Is the CCSD density matrix that of any state? Trans-1,2-diaminoethylene (H₂NCHCHNH₂) with C1–H1 at 1.3 Å, (6e, 6o)

The model geometry is Ci, with these bond lengths in Å: C1–N1, C2–N2 1.40; C1–C2 1.33; C1–H1, C2–H4 1.08; N1–H2, N2–H5 1.01; N1–H3, N2–H6 1.01. Angles: C2–C1–N1 125°, H1–C1–N1 114°, H2–N1–C1 112°, H3–N1–C1 113°. Dihedrals: C2–C1–N1–H2 −15°, H3–N1–C1–C2 −141°, H4–C2–C1–N1 4°, N2–C2–C1–N1 180°, H1–C1–N1–H2 about 169°. From there C1–H1 is set to 1.3 Å, the pieces moving rigidly. H is the Coulomb Hamiltonian of 6 electrons in the 6 natural orbitals of a singlet CASSCF/6-31G solution, with 13 inner orbitals kept full. This finite model is defined by its integrals in double precision, and its lower bounds say nothing about the continuum.

Orbitals (main atomic weights):
1: σ(N1–H3); N1 2p 52%, H3 1s 36%
2: σ(C1–H1); H1 1s 47%, C1 2p 38%
3: π(C1–C2); C1 2p 47%, C2 2p 46%
4: π*(C1–C2); C1 2p 46%, C2 2p 45%
5: σ*(C1–H1); H1 1s 52%, C1 2p 29%
6: σ*(N1–H3); H3 1s 57%, N1 2p 27%

The determinant Φ with occupations |222000⟩ lies at −187.9798 hartree. E is H's lowest singlet eigenvalue, in millihartree (mEh) from there, and −E will be called the correlation energy. Which positivity conditions do the CCSD moments break, and does that take the CCSD energy below E?

Energy bounds are rounded outwards (lower ones down, upper ones up), and the Hartree–Fock, MP2, CCSD and CCSD(T) energies towards E. The bounds' gaps, and the percentages that follow, come from the printed numbers.

⟨H⟩ is linear in the one- and two-electron density matrices (the moments), so its minimum under conditions that every state obeys is a lower bound, here certified in interval arithmetic. The minimizing moments are called the optimum. With annihilators a, occupations n = a†a and their total N, ⟨B†B⟩ ≥ 0 for any linear combination B of monomials aa (D), a†a† (Q) or a†a (G). For aaa (T1) or a†aa (T2), the three-electron terms cancel in ⟨B†B + BB†⟩ ≥ 0. The moments are spin-invariant, and obey the sum rules ⟨X(N − 6)⟩ = ⟨XS_z⟩ = 0 for X = 1 or a†a.

Full CI (175 singlet functions) gives a state Ψ with the leading weights |222000⟩ 0.930, |220200⟩ 0.041, |202020⟩ 0.015, |022002⟩ 0.0081, |211110⟩ 0.0035, |200220⟩ 0.00078. Ψ proves E ≤ −73.867 and is numerically exact, so a lower bound's gap to that is its own slack. MP2, CCSD (iterated from the CISD amplitudes) and CCSD(T) are floating-point values for the same H, on the restricted Hartree–Fock solution that Φ relaxes to. Its HOMO–LUMO gap is 0.61 hartree. In mEh from Φ, it lies at −0.046, MP2 at −45.778, CCSD at −73.783 and CCSD(T) at −73.836.

The CCSD moments are symmetrized matrix elements between its left (Λ) and right states. They obey the sum rules and give its energy, but since the two states differ, squares need not be positive. Like the optima, they are uncertified. In this selection, n with no arrow counts both spins.
rounded mean of | Ψ | CCSD | DQG+T1+T2 | DQG
n₁ | 1.982 | 1.982 | 1.982 | 1.982
n₂ | 1.963 | 1.963 | 1.963 | 1.961
n₃ | 1.913 | 1.913 | 1.912 | 1.910
n₄ | 0.088 | 0.087 | 0.088 | 0.090
n₅ | 0.037 | 0.037 | 0.037 | 0.039
n₆ | 0.018 | 0.018 | 0.018 | 0.019
a†₄↑a†₄↓a₃↓a₃↑ | −0.199 | −0.199 | −0.199 | −0.205
a†₅↑a†₅↓a₂↓a₂↑ | −0.127 | −0.127 | −0.127 | −0.133
a†₆↑a†₆↓a₁↓a₁↑ | −0.093 | −0.093 | −0.093 | −0.093

An eigenvalue is the least value of a condition's mean square over B with coefficients of norm 1. For the CCSD moments:
condition | eigenvalue | its operator B
D | −0.00012 | 0.74 a₅↓a₅↑ − 0.65 a₄↓a₄↑ − 0.13 a₃↓a₃↑ + …
Q | −0.00011 | 0.69 a†₂↑a†₂↓ − 0.68 a†₃↑a†₃↓ − 0.13 a†₄↑a†₄↓ + 0.13 a†₁↑a†₃↓ − 0.13 a†₁↓a†₃↑ + …
G | −0.00020 | 0.54 a†₂↑a₅↑ + 0.54 a†₂↓a₅↓ + 0.44 a†₃↑a₄↑ + 0.44 a†₃↓a₄↓ + …
T1 | above −10⁻⁵ | –
T2 | −0.00020 | 0.51 n₄↓a₃↑ + 0.50 n₄↑a₃↑ − 0.35 n₃↓a₃↑ − 0.28 a†₃↓a₄↓a₄↑ + 0.21 n₆↑a₁↑ + …

CCSD violates D, for example on orbitals 2 [σ(C1–H1)], 3 [π(C1–C2)], 4 [π*(C1–C2)] and 5 [σ*(C1–H1)]. Take B₁ = a₃↓a₂↑, B₂ = a₃↑a₂↓ and B₃ = a₅↓a₄↑.
rounded mean of | Ψ | CCSD
B₁†B₁ = n₂↑n₃↓ | 0.940321 | 0.939717
B₂†B₂ = n₂↓n₃↑ | 0.940321 | 0.939717
B₃†B₃ = n₄↑n₅↓ | 0.002605 | 0.001863
B₁†B₂ = a†₂↑a†₃↓a₃↑a₂↓ | −0.001744 | −0.001816
B₁†B₃ = a†₂↑a†₃↓a₅↓a₄↑ | 0.027065 | 0.027551
B₂†B₃ = a†₂↓a†₃↑a₅↓a₄↑ | −0.031786 | −0.031606
For B = 5B₁ − 6B₂ − 172B₃, the last column gives ⟨B†B⟩ = 25×0.939717 + 36×0.939717 + 29584×0.001863 + 60×0.001816 − 1720×0.027551 − 2064×0.031606 = −0.075815, against 22.372437 in Ψ.

CCSD violates Q, for example on orbitals 2 [σ(C1–H1)], 3 [π(C1–C2)], 4 [π*(C1–C2)] and 5 [σ*(C1–H1)]. Take B₁ = a†₄↑a†₅↓, B₂ = a†₄↓a†₅↑ and B₃ = a†₂↑a†₃↓.
rounded mean of | Ψ | CCSD
B₁†B₁ = (1−n₄↑)(1−n₅↓) = 1 − n₄↑ − n₅↓ + n₄↑n₅↓ | 0.940448 | 0.939844
B₂†B₂ = (1−n₄↓)(1−n₅↑) = 1 − n₄↓ − n₅↑ + n₄↓n₅↑ | 0.940448 | 0.939844
B₃†B₃ = (1−n₂↑)(1−n₃↓) = 1 − n₂↑ − n₃↓ + n₂↑n₃↓ | 0.002580 | 0.001834
B₁†B₂ = a₅↓a₄↑a†₄↓a†₅↑ = a†₄↓a†₅↑a₅↓a₄↑ | −0.001768 | −0.001840
B₁†B₃ = a₅↓a₄↑a†₂↑a†₃↓ = a†₂↑a†₃↓a₅↓a₄↑ | 0.027065 | 0.027551
B₂†B₃ = a₅↑a₄↓a†₂↑a†₃↓ = a†₂↑a†₃↓a₅↑a₄↓ | −0.031786 | −0.031606
For B = B₁ − B₂ − 31B₃, the last column gives ⟨B†B⟩ = 0.939844 + 0.939844 + 961×0.001834 + 2×0.001840 − 62×0.027551 − 62×0.031606 = −0.021892, against 0.715050 in Ψ.

CCSD violates G, for example on orbitals 2 [σ(C1–H1)], 3 [π(C1–C2)], 4 [π*(C1–C2)] and 5 [σ*(C1–H1)]. Take B₁ = a†₅↑a₃↓, B₂ = a†₄↑a₂↓ and B₃ = a†₃↑a₅↓.
rounded mean of | Ψ | CCSD
B₁†B₁ = n₃↓(1−n₅↑) = n₃↓ − n₃↓n₅↑ | 0.939752 | 0.939099
B₂†B₂ = n₂↓(1−n₄↑) = n₂↓ − n₂↓n₄↑ | 0.939713 | 0.939060
B₃†B₃ = (1−n₃↑)n₅↓ = n₅↓ − n₃↑n₅↓ | 0.001895 | 0.001103
B₁†B₂ = a†₃↓a₅↑a†₄↑a₂↓ = −a†₃↓a†₄↑a₅↑a₂↓ | −0.000567 | −0.000569
B₁†B₃ = a†₃↓a₅↑a†₃↑a₅↓ = −a†₃↑a†₃↓a₅↓a₅↑ | 0.006968 | 0.006835
B₂†B₃ = a†₂↓a₄↑a†₃↑a₅↓ = a†₂↓a†₃↑a₅↓a₄↑ | −0.031786 | −0.031606
For B = B₁ − 4B₂ − 114B₃, the last column gives ⟨B†B⟩ = 0.939099 + 16×0.939060 + 12996×0.001103 + 8×0.000569 − 228×0.006835 − 912×0.031606 = −0.079853, against 10.029580 in Ψ.

The lower bounds L are:
conditions | L | gap over −E | seconds
DQ | −147.355 | 99.5% | 0.06
DQG | −76.313 | 3.3% | 0.1
DQG+T1 | −74.176 | 0.42% | 0.2
DQG+T1+T2 | −73.912 | 0.061% | 1.1
Each comes with an identity ⟨H⟩ − L = a sum of squares, which holds for any moments that obey the sum rules. Split by condition, the certificates found give, in mEh:
certificate | moments | D | Q | G | T1 | T2 | rounding | ⟨H⟩ − L
DQ | Ψ | 34.367 | 39.121 | – | – | – | 0.000 | 73.488
DQ | CCSD | 34.437 | 39.135 | – | – | – | 0.000 | 73.572
DQG | Ψ | 0.300 | 0.363 | 1.782 | – | – | 0.001 | 2.446
DQG | CCSD | 0.254 | 0.343 | 1.932 | – | – | 0.001 | 2.530
DQG+T1 | Ψ | 0.016 | 0.050 | 0.158 | 0.084 | – | 0.001 | 0.309
DQG+T1 | CCSD | 0.000 | −0.018 | 0.310 | 0.100 | – | 0.001 | 0.393
DQG+T1+T2 | Ψ | 0.000 | 0.000 | 0.033 | 0.000 | 0.010 | 0.002 | 0.045
DQG+T1+T2 | CCSD | 0.001 | 0.003 | 0.087 | 0.001 | 0.037 | 0.000 | 0.129

CCSD is at least 0.084 mEh above E (about 0.11% of −E), although no state has its moments. CCSD(T) is at least 0.031 mEh above E (about 0.042% of −E). MP2 is at least 28.089 mEh above E (about 38% of −E).